Ground-state phase diagram of the hard-core lattice gas on the centred rectangular lattice

The infinite centred rectangular lattice consists of the integer points (x, y) with x + y even, with metric R² = x² + 2y². Each site has an occupation n = 0 or 1, and H = Σ V nᵢnⱼ − Σ μ nᵢ, counting each pair once, with couplings labelled by symmetry class. No two particles may form a pair of class 1, 2, 3 or 4.

class | R² | example | pairs per site
1 | 3 | (0,0) to (1,1) | 2
2 | 4 | (0,0) to (2,0) | 1
3 | 8 | (0,0) to (0,2) | 1
4 | 11 | (0,0) to (3,1) | 2
5 | 12 | (0,0) to (2,2) | 2
7 | 19 | (0,0) to (1,3) | 2

Bound the ground-state energy per site, E₀, for all real V₅, V₇ and μ.

With spatial averages θ = ⟨n⟩ and P = ⟨nᵢnⱼ⟩, the energy per site is E = −μθ + 2V₅P₅ + 2V₇P₇. An inequality that holds in every state of a small cluster can be averaged over all the cluster's symmetry images. That makes it a linear constraint on these moments in any configuration, periodic or not. Below, a, b, c, … are the values on a cluster's sites, in order, and brackets give the classes of their pairs.

On the 4-site cluster a (0,0), b (2,0), c (−1,1), d (1,3) [ab, ac, bc excluded; cd in class 5; ad, bd in 7], the integer N = a+b+c−d has ⟨N⟩ = 2θ and ⟨N²⟩ = 4θ − 2P₅ − 4P₇, so N(N−1) ≥ 0 gives L₁ = θ − P₅ − 2P₇ ≥ 0.
On the 10-site cluster a (−1,−1), b (1,−1), c (−2,0), d (0,0), e (2,0), f (−1,1), g (1,1), k (0,2), l (2,2), m (1,3), add these lines, whose means follow the arrows:
  −(a + b + d + e + f + g + k + l) → −8θ
  ag + bf + dl + ek → 4P₅
  ak + bk + bl + em → 4P₇
  al − cm → 0, in a further class 9, with R² = 27
Over 31 allowed states the least sum is −1, so L₂ = 1 − 8θ + 4P₅ + 4P₇ ≥ 0.

These, with the obvious P₅ ≥ 0 and P₇ ≥ 0, enclose a polytope with 4 vertices. As E is linear, its least value at a vertex bounds E₀ from below.

vertex | k with Lₖ = 0 | θ | P₅ | P₇ | E
I | 1 | 0 | 0 | 0 | 0
II | 1, 2 | 1/4 | 1/4 | 0 | (2V₅ − μ)/4
III | 1, 2 | 1/6 | 0 | 1/12 | (V₇ − μ)/6
IV | 2 | 1/8 | 0 | 0 | −μ/8

Periodic structures realize these:
I: the empty lattice.
II: particles only at (0,0), with periods (2,2), (2,−2) (4-site cell).
III: particles only where 3x − y ≡ 0 mod 12 (6-site cell).
IV: particles only where 2x + y ≡ 0 mod 8 (8-site cell).

As all 4 are realized, the bound is always exact. A realized vertex is a ground state wherever no adjacent vertex (in brackets) is lower:
I: 2V₅ ≥ μ (II), V₇ ≥ μ (III), μ ≤ 0 (IV).
II: μ ≥ 2V₅ (I), 2V₇ + μ ≥ 6V₅ (III), μ ≥ 4V₅ (IV).
III: μ ≥ V₇ (I), 6V₅ ≥ 2V₇ + μ (II), μ ≥ 4V₇ (IV).
IV: μ ≥ 0 (I), 4V₅ ≥ μ (II), 4V₇ ≥ μ (III).

The last table starts from the box in which each moment has its own range, and admits the Lₖ by cluster size. It counts the region's vertices and those that a structure realizes. The searches whose results were kept took 0.1 s, with candidate clusters and inequalities already listed.

inequalities | vertices | realized | relative volume
none | 8 | 1 | 2300
up to 4 sites | 4 | 1 | 192
up to 10 sites | 4 | 4 | 1.00